Raising a lower bound with batches of operators: 9 electrons in 7 orbitals of the thioformyl radical

The thioformyl radical (CHS, SMILES [CH]=S). It lies in the xy plane. Bond lengths in Å: C–S 1.56; C–H 1.08. We keep 9 electrons in 7 localized ROHF/cc-pVDZ orbitals of the doublet, and freeze the other 14. Filled in the mean field: 1 = σ(C–H), 2 = s(S), 3 = π(C–S), 4 = πz(C–S). Half filled: 5 = π*(C–S). Empty: 6 = πz*(C–S), 7 = σ*(C–H).

Let a_p and b_p remove an up and a down electron from orbital p, and E_pq = a_p†a_q + b_p†b_q. Then H = Σ h_pq E_pq + ½ Σ (pq|rs) (E_pq E_rs − δ_qr E_ps) is defined by these rounded integrals, with h_pq = h_qp and (pq|rs) = (qp|rs) = (rs|pq). Any others are set to zero. That can drop small repulsion integrals, apart from their mean field, which we add to h. With that and the rounding, this H is only a model of the active space. Energies are in millihartree.
h11 = −3511, h22 = −3464, h33 = −3263, h44 = −3278, h55 = −3069, h66 = −3148, h77 = −2568, h12 = 48, h13 = 44, h15 = 6, h17 = −349, h23 = 40, h25 = 12, h27 = 4, h35 = −92, h37 = 50, h46 = −76, h57 = 103
(11|11) = 705, (11|22) = 207, (11|33) = 295, (11|44) = 320, (11|55) = 428, (11|66) = 431, (11|77) = 636, (22|22) = 570, (22|33) = 407, (22|44) = 383, (22|55) = 296, (22|66) = 335, (22|77) = 215, (33|33) = 424, (33|44) = 380, (33|55) = 360, (33|66) = 363, (33|77) = 297, (44|44) = 418, (44|55) = 349, (44|66) = 403, (44|77) = 318, (55|55) = 473, (55|66) = 419, (55|77) = 413, (66|66) = 471, (66|77) = 415, (77|77) = 634
(13|13) = 10, (14|14) = 13, (15|15) = 47, (16|16) = 41, (17|17) = 141, (23|23) = 60, (24|24) = 49, (25|25) = 29, (26|26) = 40, (34|34) = 19, (35|35) = 91, (36|36) = 13, (37|37) = 12, (45|45) = 11, (46|46) = 111, (47|47) = 7, (56|56) = 27, (57|57) = 35, (67|67) = 22
(11|15) = −35, (11|17) = 31, (11|27) = −13, (11|35) = 102, (11|37) = −17, (11|46) = 124, (11|57) = 45, (22|13) = −6, (22|17) = 25, (22|23) = 6, (22|27) = 17, (22|35) = −95, (22|37) = 19, (22|46) = −104, (22|57) = −35, (33|12) = −6, (33|13) = −6, (33|17) = 46, (33|23) = −12, (33|35) = −28, (33|46) = −23, (33|57) = −33, (44|12) = −7, (44|13) = −6, (44|17) = 55, (44|37) = −8, (44|46) = −10, (44|57) = −26, (55|12) = −5, (55|13) = 13, (55|15) = 38, (55|17) = 76, (55|25) = −7, (55|35) = 86, (55|37) = −18, (55|46) = 73, (55|57) = −11, (66|12) = −7, (66|15) = 16, (66|17) = 93, (66|35) = 53, (66|37) = −16, (66|46) = 69, (66|57) = −17, (77|13) = −7, (77|15) = −40, (77|27) = −12, (77|35) = 92, (77|37) = −21, (77|46) = 112, (77|57) = 38
(12|17) = −5, (13|15) = 18, (13|17) = 5, (13|35) = 9, (13|46) = 5, (13|57) = 7, (14|16) = 23, (14|47) = 8, (14|56) = 8, (14|67) = 14, (15|17) = 34, (15|25) = −5, (15|35) = 18, (15|46) = 8, (16|26) = −7, (16|36) = 8, (16|45) = 7, (16|47) = 13, (16|56) = 16, (16|67) = 26, (17|35) = 30, (17|37) = −12, (17|46) = 38, (17|57) = −36, (23|25) = −40, (23|27) = 12, (23|35) = 5, (24|26) = −43, (25|27) = −8, (25|35) = −6, (26|36) = −5, (27|46) = −7, (34|36) = −5, (34|56) = 14, (35|37) = −20, (35|46) = 78, (35|57) = 7, (36|45) = 11, (36|56) = 8, (37|46) = −18, (37|57) = 10, (45|56) = 10, (46|57) = 8, (47|67) = 12, (56|67) = 6

E₀ is the lowest energy of this finite-basis H for 9 electrons with total spin 1/2. ⟨H⟩ is linear in the moments γ_pq = ⟨E_pq⟩ and Γ(pq|rs) = ⟨E_pq E_rs⟩ − δ_qr γ_ps, the spin-free one- and two-electron reduced density matrices (RDMs). As H is real, we can take the state to be real, with γ_pq = γ_qp and Γ(pq|rs) = Γ(rs|pq) = Γ(qp|sr). Minimizing ⟨H⟩ over all values of the moments that meet a chosen set of necessary conditions is a semidefinite program, and gives a lower bound (the variational 2-RDM method, or bootstrap).

Our operators are the excitations E_pq, the triplet excitations M_pq = √6 b_p†a_q, the singlet pairs S_pq = b_q a_p + b_p a_q, the triplet pairs T_pq = √6 a_q a_p, the hole pairs S† and T†, and c_p = √2 a_p and c†. The square roots only clear fractions. Averaging a state over all directions of its spin leaves γ and Γ unchanged, so we always do so, for trial states too. Then γ and Γ determine the averages of our operators' products, through ⟨a_p†a_q⟩ = γ_pq/2, ⟨a_p†b_r†b_s a_q⟩ = [2Γ(pq|rs) + Γ(ps|rq)]/6 and ⟨a_p†a_r†a_s a_q⟩ = [Γ(pq|rs) − Γ(ps|rq)]/6, and the same with a and b exchanged.

The N-representability conditions that we impose are:
- Sum rules, two for the number of electrons and one for the total spin: Σ γ_pp = 9, Σ_r Γ(pq|rr) = 8γ_pq and Σ Γ(pq|qp) = −24.
- The square O†O has ⟨O†O⟩ ≥ 0 for every real combination O of the operators in a chosen basis, so that their moment matrix ⟨A†B⟩ is positive semidefinite. It has a block for each type of operator, and the constant 1 counts as type E. Complete blocks give the P (S, T), Q (S†, T†) and G (E, M) conditions.

For a cubic operator O, the three-body terms cancel in the anticommutator {O†, O} = O†O + OO†, which we take as its square. So ⟨{O†, O}⟩ ≥ 0 is one more condition on the same moments (Erdahl). Cubic operators in the basis get blocks of their own, with entries ⟨{A†, B}⟩. The blocks Ec and Ma hold the products E_pq c_r (spin 1/2) and M_pq a_r (spin 3/2), and if complete they give the T2 condition. Sc and Ta hold S_pq c_r (spin 1/2) and T_pq a_r (spin 3/2), and give T1. Not all are independent, as S_pq c_r + S_qr c_p + S_rp c_q = 0.

This H is small enough to diagonalize, so we do that first. To make a trial state, we take the main kets of the exact lowest state, and optimize and round their amplitudes. This trial state, which we don't normalize, gives an upper bound. In its kets, pq creates the singlet pair a_p†b_q† + a_q†b_p†, pp creates a_p†b_p†, and a lone p creates a_p†.
ψ = 500|11 22 33 44 5⟩ − 83|11 22 33 66 5⟩ + 43|11 22 46 55 3⟩ − 38|22 33 44 77 5⟩ − 35|11 22 33 45 6⟩ − 21|11 22 55 66 3⟩ − 16|11 22 34 55 6⟩ + 16|11 22 44 66 3⟩ − 14|11 22 44 55 3⟩ − 14|22 33 44 77 1⟩ + 13|22 33 44 55 7⟩ − 13|22 33 44 66 5⟩ − 12|11 33 44 66 5⟩ + 12|22 33 44 66 1⟩ + 10|14 22 33 67 5⟩ − 9|11 22 44 66 5⟩ − 9|14 22 33 55 6⟩ + 8|17 22 44 55 3⟩ − 7|11 22 44 55 7⟩ + 7|22 33 66 77 5⟩ + 6|11 22 37 46 5⟩ + 6|13 22 44 66 5⟩ + 5|22 33 44 55 1⟩ − 4|11 22 33 46 7⟩ − 4|17 22 33 44 5⟩ − 4|22 46 55 77 3⟩ + 3|11 22 44 77 3⟩ − 3|11 22 44 77 5⟩ − 3|11 44 55 66 3⟩ − 3|12 33 44 66 5⟩ − 3|13 22 44 77 5⟩ − 3|17 22 33 46 5⟩ + 3|17 22 33 66 5⟩ + 3|22 33 45 77 6⟩ − 3|22 33 55 66 1⟩ + 2|11 22 33 66 7⟩ + 2|11 22 44 57 3⟩ + 2|11 22 46 55 7⟩ + 2|11 27 33 46 5⟩ − 2|11 33 44 55 7⟩ + 2|11 33 46 55 2⟩ + 2|14 22 55 67 3⟩ − 2|15 22 33 44 7⟩ − 2|17 22 55 66 3⟩ − 2|22 33 44 66 7⟩ − 2|22 33 55 66 7⟩ + 2|22 33 66 77 1⟩ + 2|22 35 44 66 1⟩ + 2|22 44 55 66 3⟩ − 2|22 44 66 77 3⟩ + 2|22 55 66 77 3⟩ + |11 22 35 46 7⟩ − |11 22 37 66 5⟩ − |11 23 44 66 5⟩ + |14 22 33 77 6⟩ + |15 22 33 66 7⟩ + |15 22 33 67 4⟩ − |15 22 46 77 3⟩ + |17 33 44 66 5⟩ − |22 33 47 55 6⟩ + |22 34 55 77 6⟩ + |33 44 66 77 5⟩
Its energy is U ≈ −17685.777, and its correlation energy, counted from its first ket, is 56. The orbitals hold 1.98, 2.00, 1.97, 1.91, 1.02, 0.10 and 0.02 electrons. By the gap we mean U minus the lower bound, and by a gain or loss a rise or fall of the lower bound. We also use E₀ to judge our progress and decide when to stop.

We start with every linear and quadratic operator in the basis. The bound is then −17695.97.

For a large molecule, one solve for each operator is too slow, so here we add batches of up to 6. A candidate is an operator or small group that would give its block a negative eigenvalue at the minimizer, and its square is that of the lowest eigenvector. In each round we shortlist up to 80 candidates, by cheap estimates that use ψ. Choices are made before rounding, and ties or very near ties are broken arbitrarily. Gains, losses and computed bounds follow from the rounded gaps, so a very small gain or loss shows as zero. Moments, matrix entries, weights and other diagnostics are each rounded from unrounded values, so they can disagree in the last digits, or show as zero when small. Numbers are computed in floating point unless they are called proved. Proved bounds are rounded outwards, and the windows between them come from the printed numbers, as do percentages. By the minimizer we mean the optimal moments, taken near their analytic centre if they aren't unique.

If a square averages to −v at the minimizer, forcing it up to zero should raise the bound by about kv²/2, where k is its stiffness. A new operator often gains more than that, since it allows other squares too. One extra solve gives the stiffness of every square: 1/k = gᵀ(∇²Φ)⁻¹g, where g is the gradient of that average with respect to the independent moments, and Φ = −μ Σ log det is the interior-point solver's barrier, summed over the blocks and scalar inequalities, at the central path's point with μ = gap/200.

Candidates can overlap, if they push the minimizer the same way. With C_ij = g_iᵀ(∇²Φ)⁻¹g_j, the overlap of two is C_ij/√(C_ii C_jj), and a batch's joint estimate is the maximum of w·v − wᵀCw/2 over weights w ≥ 0. We fill batches in several ways: by violation per operator, by estimate per operator, by whatever adds most to the joint estimate per operator, and by estimate within each of the two most promising blocks, if that gives a full batch that is new. To offset the factors √6, we divide the violations in blocks Ma and Ta by 1.5 before comparing them. We then solve again for each batch and keep the best. The gains of single candidates and pairs are shown only for comparison, and the pairs are mostly those with the lowest and highest overlaps.

The dual solution is a certificate: it writes ⟨H⟩ as the bound plus nonnegative terms, such as weighted squares. A term's slack is its value in ψ, so the slacks add up to the gap and show where the bound, or ψ, falls short. In a tight certificate, an operator's square can therefore have a large weight only if the operator nearly annihilates ψ. A certificate's split into squares isn't unique, so squares that we quote in different places can come from different splits.

Round 1. The gap is 10.19.
Terms with most slack, taking at most one from each block: the square of E16 + 0.87 E67 + 0.45 E45 + 0.41 E36 + … with weight 35 has 1.2; the square of M77 + 0.8 M11 − 0.6 M17 + 0.21 M66 + … with weight 62 has 1.0; the square of T46† + 0.59 T17† + 0.25 T15† − 0.19 T35† + … with weight 38 has 0.8.
The candidates in any of the batches:
add | lowest eigenvector of the enlarged matrix | eigenvalue −v | eigenvector's square in ψ | k | kv²/2 | gain
E54c4, E54c6, E56c4, E56c6 | 0.7 E54c6 − 0.6 E56c4 + 0.2 E56c6 − 0.2 E54c4 | −0.042 | 0.027 | 220 | 0.19 | 0.24
M11a4 | M11a4 | −0.0042 | 0.0077 | 2000 | 0.02 | 0.03
M14a7, M34a7, M41a7, M54a7 | M41a7 + 0.2 M54a7 + 0.1 M14a7 + 0.1 M34a7 | −0.027 | 0.010 | 1100 | 0.40 | 0.42
M41a7 | M41a7 | −0.011 | 0.010 | 1100 | 0.07 | 0.08
M76a7 | M76a7 | −0.0033 | 0.0071 | 2200 | 0.01 | 0.02
S15c4, S35c6, S55c4, S66c4 | 0.8 S66c4 + 0.5 S55c4 − 0.3 S35c6 + 0.1 S15c4 | −0.069 | 0.033 | 88 | 0.21 | 0.19
S15c4, S55c4, S66c4 | 0.9 S66c4 + 0.5 S55c4 + 0.1 S15c4 | −0.053 | 0.049 | 90 | 0.13 | 0.14
S16c7 | S16c7 | −0.011 | 0.0042 | 1700 | 0.10 | 0.12
S17c6 | S17c6 | −0.0053 | 0.0089 | 3000 | 0.04 | 0.06
T13a7 | T13a7 | −0.0021 | 0.0053 | 1600 | <0.01 | 0.01
T16a7 | T16a7 | −0.015 | 0.0043 | 1500 | 0.17 | 0.23
Some pairs of them:
one | other | overlap | gain from both
E54c4, E54c6, E56c4, E56c6 | T16a7 | −0.10 | 0.53
M41a7 | S17c6 | 0.57 | 0.08
S17c6 | T16a7 | 0.76 | 0.23
T13a7 | T16a7 | −0.24 | 0.27
The batches:
filled by | candidates | sum of estimates | joint estimate | gain
most violated | S15c4, S55c4, S66c4; S16c7; T16a7; M41a7 | 0.47 | 0.33 | 0.42
highest estimates | T16a7; S16c7; M14a7, M34a7, M41a7, M54a7 | 0.67 | 0.41 | 0.43
best joint estimate | T16a7; E54c4, E54c6, E56c4, E56c6; T13a7 | 0.36 | 0.48 | 0.59
block Ma only | M14a7, M34a7, M41a7, M54a7; M11a4; M76a7 | 0.43 | 0.45 | 0.82
block Sc only | S16c7; S15c4, S35c6, S55c4, S66c4; S17c6 | 0.35 | 0.31 | 0.48
We keep M11a4, M14a7, M34a7, M41a7, M54a7 and M76a7.

Round 2. The gap is 9.37.
Slack in each block or other part of the certificate, leaving out any that rounds to zero: E 4.6, M 1.4, S 0.5, S† 1.1, T 0.1, T† 1.1, Ma 0.6.
The off-diagonal moments that lower the minimizer's energy most, relative to ψ, are Γ(35|46) = −0.215 (−0.188 in ψ; coefficient 156 in ⟨H⟩, counting every term with this moment), Γ(22|35) = 0.036 (0.018 in ψ; coefficient −190 in ⟨H⟩), Γ(17|17) = −0.172 (−0.151 in ψ; coefficient 141 in ⟨H⟩) and Γ(16|16) = −0.10 (−0.05 in ψ; coefficient 41 in ⟨H⟩).
The candidates in any of the batches:
add | eigenvector | −v | in ψ | k | kv²/2 | gain
E54c4, E54c6, E56c4 | 0.8 E54c6 − 0.6 E56c4 − 0.2 E54c4 | −0.017 | 0.040 | 190 | 0.03 | 0.05
E54c4, E54c6, E56c4, E56c6 | 0.8 E54c6 − 0.6 E56c4 − 0.2 E54c4 + 0.2 E56c6 | −0.047 | 0.028 | 200 | 0.22 | 0.27
M11a6 | 0.9 M11a6 − 0.4 M11a4 + 0.1 M14a7 + 0.1 M41a7 + … | −0.0075 | 0.0086 | 2200 | 0.06 | 0.12
M41a5 | 0.9 M11a4 + 0.4 M41a7 + 0.2 M41a5 + 0.1 M14a7 + … | −0.0045 | 0.0081 | 3800 | 0.04 | 0.07
M51a6 | 0.9 M41a7 − 0.3 M11a4 + 0.3 M54a7 + 0.2 M51a6 + … | −0.0044 | 0.012 | 1700 | 0.02 | 0.04
M61a7 | 0.8 M41a7 − 0.5 M61a7 + 0.4 M11a4 − 0.1 M76a7 + … | −0.0054 | 0.0081 | 3000 | 0.04 | 0.10
M73a4 | M76a7 + 0.2 M41a7 + 0.2 M54a7 + 0.018 M73a4 + … | −0.0017 | 0.0069 | 14000 | 0.02 | 0.06
M74a5 | M76a7 + 0.1 M54a7 + 0.1 M11a4 + 0.03 M74a5 + … | −0.0026 | 0.0077 | 11000 | 0.04 | 0.09
S15c4, S55c4, S66c4 | 0.8 S66c4 + 0.5 S55c4 + 0.1 S15c4 | −0.052 | 0.046 | 88 | 0.12 | 0.13
T13a7 | T13a7 | −0.0064 | 0.0053 | 1300 | 0.03 | 0.04
Some pairs of them:
one | other | overlap | gain from both
E54c4, E54c6, E56c4 | M74a5 | 0.04 | 0.13
M11a6 | M61a7 | 0.27 | 0.19
M41a5 | T13a7 | −0.16 | 0.13
M73a4 | M74a5 | 0.72 | 0.15
The batches:
filled by | candidates | sum of estimates | joint estimate | gain
most violated | S15c4, S55c4, S66c4; E54c4, E54c6, E56c4 | 0.15 | 0.15 | 0.19
highest estimates | M11a6; E54c4, E54c6, E56c4, E56c6; M61a7 | 0.32 | 0.32 | 0.49
best joint estimate | M11a6; E54c4, E54c6, E56c4, E56c6; T13a7 | 0.31 | 0.34 | 0.47
block Ma only | M11a6; M61a7; M74a5; M41a5; M73a4; M51a6 | 0.22 | 0.16 | 0.49
We keep M11a6, M41a5, M51a6, M61a7, M73a4 and M74a5.

Round 3. The gap is 8.88.
The candidates in any of the batches:
add | eigenvector | −v | in ψ | k | kv²/2 | gain
E54c4, E54c6, E56c4, E56c6 | 0.8 E54c6 − 0.6 E56c4 − 0.2 E54c4 + 0.2 E56c6 | −0.051 | 0.029 | 210 | 0.27 | 0.35
M11a3 | M11a3 | −0.0060 | 0.014 | 880 | 0.02 | 0.01
M16a7 | 0.7 M61a7 − 0.5 M11a6 − 0.4 M41a7 − 0.04 M16a7 + … | −0.0056 | 0.0083 | 2300 | 0.04 | 0.08
M33a4 | 0.9 M11a4 + 0.3 M41a7 + 0.3 M33a4 + 0.1 M76a7 + … | −0.0035 | 0.011 | 2800 | 0.02 | 0.05
M61a5 | 0.9 M11a6 + 0.4 M41a7 + 0.2 M14a7 − 0.06 M61a5 + … | −0.011 | 0.012 | 1900 | 0.11 | 0.24
M71a6 | 0.9 M11a6 − 0.3 M11a4 + 0.3 M76a7 − 0.1 M71a6 + … | −0.0033 | 0.0067 | 6400 | 0.03 | 0.10
M74a7 | 0.7 M11a6 + 0.5 M41a7 + 0.4 M74a7 − 0.2 M61a7 + … | −0.0018 | 0.0064 | 8100 | 0.01 | 0.05
S15c4, S55c4, S66c4 | 0.8 S66c4 + 0.5 S55c4 + 0.1 S15c4 | −0.050 | 0.046 | 83 | 0.10 | 0.11
T13a7 | T13a7 | −0.0068 | 0.0053 | 1400 | 0.03 | 0.04
Some pairs of them:
one | other | overlap | gain from both
E54c4, E54c6, E56c4, E56c6 | M61a5 | −0.11 | 0.60
M11a3 | M33a4 | 0.80 | 0.05
M11a3 | M74a7 | 0.02 | 0.06
M71a6 | M74a7 | 0.69 | 0.13
The batches:
filled by | candidates | sum of estimates | joint estimate | gain
most violated | S15c4, S55c4, S66c4; M61a5; T13a7; M11a3 | 0.26 | 0.27 | 0.42
highest estimates | M61a5; E54c4, E54c6, E56c4, E56c6; M16a7 | 0.42 | 0.45 | 0.66
best joint estimate | M61a5; E54c4, E54c6, E56c4, E56c6; T13a7 | 0.41 | 0.51 | 0.64
block Ma only | M61a5; M16a7; M71a6; M33a4; M11a3; M74a7 | 0.23 | 0.16 | 0.47
We keep E54c4, E54c6, E56c4, E56c6, M16a7 and M61a5. To see why E54c6 and E54c4 go together, note that E54c6|11 22 33 45 6⟩ = −2 E54c4|11 22 33 44 5⟩. These kets have amplitudes −35 and 500 in ψ, so they cancel in E54c6 − 0.14 E54c4. Its square averages to 0.045 in ψ, against 0.071 for E54c6 alone. The new certificate has E54c4 in the square of E54c6 − 0.79 E56c4 + 0.24 E56c6 − 0.24 E54c4, with weight 5.4, and its cross terms with E54c4 supply 4.7 of the coefficient 20 of Γ(45|56) in ⟨H⟩.

Round 4. The gap is 8.22.
The candidates in any of the batches:
add | eigenvector | −v | in ψ | k | kv²/2 | gain
E36c4 | 0.8 E36c4 + 0.6 E56c4 − 0.1 E54c6 − 0.09 E56c6 + … | −0.011 | 0.018 | 440 | 0.03 | 0.03
M41a3 | 0.7 M11a4 + 0.5 M41a7 − 0.5 M61a7 + 0.1 M41a3 + … | −0.0022 | 0.0071 | 5200 | 0.01 | 0.03
M51a7, M71a7, M73a7 | 0.7 M73a7 − 0.6 M71a7 + 0.4 M51a7 | −0.0057 | 0.0065 | 2400 | 0.04 | 0.05
M56a7 | 0.8 M61a7 + 0.6 M76a7 − 0.2 M41a7 − 0.05 M56a7 + … | −0.0033 | 0.011 | 2500 | 0.01 | 0.06
M71a6 | 0.9 M11a6 − 0.3 M11a4 + 0.3 M76a7 − 0.1 M71a6 + … | −0.0031 | 0.0066 | 7800 | 0.04 | 0.11
S16c7 | S16c7 | −0.0071 | 0.0042 | 2500 | 0.06 | 0.07
S35c4, S55c4, S55c6, S66c4 | 0.7 S66c4 + 0.5 S55c6 + 0.4 S55c4 + 0.2 S35c4 | −0.067 | 0.024 | 58 | 0.13 | 0.15
S35c6, S55c4, S66c4 | 0.7 S66c4 + 0.6 S55c4 − 0.4 S35c6 | −0.048 | 0.028 | 83 | 0.10 | 0.12
S47c1 | S47c1 | −0.0029 | 0.0051 | 2400 | 0.01 | 0.01
T13a7 | T13a7 | −0.0073 | 0.0053 | 1300 | 0.03 | 0.04
Some pairs of them:
one | other | overlap | gain from both
M41a3 | S47c1 | 0.36 | 0.04
M56a7 | M71a6 | 0.34 | 0.14
M56a7 | S16c7 | −0.49 | 0.22
M71a6 | S16c7 | −0.21 | 0.18
The batches:
filled by | candidates | sum of estimates | joint estimate | gain
most violated | S35c4, S55c4, S55c6, S66c4; E36c4; S16c7 | 0.22 | 0.21 | 0.25
highest estimates | S16c7; M71a6; T13a7; S35c6, S55c4, S66c4 | 0.23 | 0.27 | 0.36
best joint estimate | S16c7; M56a7; T13a7; M71a6; E36c4; M41a3 | 0.18 | 0.27 | 0.47
block Sc only | S16c7; S35c4, S55c4, S55c6, S66c4; S47c1 | 0.20 | 0.22 | 0.33
block Ma only | M71a6; M56a7; M41a3; M51a7, M71a7, M73a7 | 0.10 | 0.10 | 0.24
We keep E36c4, M41a3, M56a7, M71a6, S16c7 and T13a7. Since E36c4 puts an electron into the nearly full π(C–S), and its adjoint puts an electron into the nearly full πz(C–S), both nearly annihilate ψ, and its square averages to only 0.022 there. The new certificate has E36c4 in the square of E36c4 + 0.5 E56c4 + 0.22 E54c6 + …, with weight 6.5, and its cross terms with E36c4 supply 10 of the coefficient 16 of Γ(36|65) in ⟨H⟩.

Round 5. The gap is 7.75.
The candidates in any of the batches:
add | eigenvector | −v | in ψ | k | kv²/2 | gain
E63c4 | 0.7 E56c4 + 0.6 E36c4 − 0.3 E54c6 + 0.04 E63c4 + … | −0.0067 | 0.019 | 2000 | 0.04 | 0.07
E65c4 | 0.8 E36c4 + 0.5 E56c4 + 0.06 E65c4 − 0.06 E56c6 + … | −0.0068 | 0.015 | 2000 | 0.05 | 0.08
M36a7 | 0.7 M61a7 + 0.5 M76a7 + 0.3 M41a7 − 0.025 M36a7 + … | −0.0027 | 0.0094 | 7100 | 0.03 | 0.07
M51a7, M71a7, M73a7 | 0.7 M73a7 − 0.7 M71a7 + 0.3 M51a7 | −0.0070 | 0.0062 | 2900 | 0.07 | 0.12
M65a7 | 0.8 M61a7 + 0.5 M41a7 − 0.3 M11a4 − 0.1 M65a7 + … | −0.0027 | 0.0068 | 6200 | 0.02 | 0.05
M74a7 | 0.9 M74a7 + 0.3 M61a7 + 0.2 M76a7 − 0.2 M11a6 + … | −0.0072 | 0.0053 | 2300 | 0.06 | 0.16
S35c4, S55c4, S55c6, S66c4 | 0.7 S66c4 + 0.5 S55c6 + 0.4 S55c4 + 0.2 S35c4 + … | −0.068 | 0.024 | 61 | 0.14 | 0.18
S35c6, S55c4, S66c4 | 0.7 S66c4 + 0.6 S55c4 − 0.4 S35c6 − 0.03 S16c7 | −0.038 | 0.028 | 87 | 0.06 | 0.09
S45c7 | S16c7 + 0.2 S45c7 | −0.0062 | 0.0051 | 4800 | 0.09 | 0.15
S47c1 | 0.8 S16c7 − 0.6 S47c1 | −0.0011 | 0.0037 | 9000 | 0.01 | 0.02
S47c5 | S16c7 − 0.1 S47c5 | −0.0021 | 0.0044 | 22000 | 0.05 | 0.07
S57c4 | S16c7 − 0.2 S57c4 | −0.0021 | 0.0045 | 22000 | 0.05 | 0.08
T35a7 | 0.9 T13a7 + 0.4 T35a7 | −0.0046 | 0.0047 | 2500 | 0.03 | 0.04
Some pairs of them:
one | other | overlap | gain from both
M74a7 | S47c1 | −0.48 | 0.27
S45c7 | S47c5 | 0.87 | 0.15
S47c5 | S57c4 | 0.99 | 0.15
The batches:
filled by | candidates | sum of estimates | joint estimate | gain
most violated | S35c4, S55c4, S55c6, S66c4; E65c4; E63c4 | 0.23 | 0.17 | 0.31
highest estimates | S45c7; M74a7; S57c4; S47c5; E65c4; E63c4 | 0.34 | 0.21 | 0.50
best joint estimate | S45c7; M74a7; E65c4; M36a7; T35a7; S47c1 | 0.27 | 0.30 | 0.61
block Sc only | S45c7; S57c4; S47c5; S35c6, S55c4, S66c4 | 0.25 | 0.17 | 0.27
block Ma only | M74a7; M36a7; M51a7, M71a7, M73a7; M65a7 | 0.18 | 0.13 | 0.30
We keep E65c4, M36a7, M74a7, S45c7, S47c1 and T35a7.

With 30 operators added, the bound is −17692.92 and the gap is 7.14. We stop here, because none of the batches that we try next would close even a twentieth of the gap.

To judge what completing one block would gain, we can add up kv²/2 over the negative eigenvectors that it would have at the last minimizer:
block | lowest eigenvalue | Σ kv²/2 | gain
Ma | −0.038 | 1.6 | 2.45
Sc | −0.11 | 2.2 | 3.41
Ta | −0.0034 | 0.02 | 0.05
Completing every cubic block would leave a gap of 1.704.

The sum-of-squares certificate for the conditions that we chose, rounded to rational numbers and verified in exact arithmetic, proves E₀ ≥ −17692.92. These are some of its main squares:
weight | operator | slack
265 | E17 + 0.22 E46 − 0.16 E57 − 0.35 + … | 0.3
124 | E46 + 0.74 E35 + 0.51 E11 − 0.87 + … | 0.8
42 | M61a7 + 0.4 M76a7 − 0.38 M11a6 + 0.29 M74a7 + … | 0.4
33 | M11a6 − 0.89 M74a7 − 0.19 M71a6 − 0.19 M11a4 + … | 0.3
16 | E36c4 + 0.41 E56c4 + 0.28 E54c6 + 0.06 E65c4 + … | 0.2
5.7 | E54c6 − 0.83 E56c4 + 0.23 E56c6 − 0.23 E54c4 + … | 0.3
Since E54c6 takes an electron from the nearly empty πz*(C–S), and its adjoint puts an electron into the nearly full πz(C–S), both nearly annihilate ψ, and its square averages to only 0.071 there.

With the trial state, we have proved −17692.92 ≤ E₀ ≤ −17685.77, a window of 7.15, or 13% of ψ's correlation energy. Our earlier diagonalization gave E₀ ≈ −17686.00, so the lower bound is off by 6.92 and the upper by 0.23.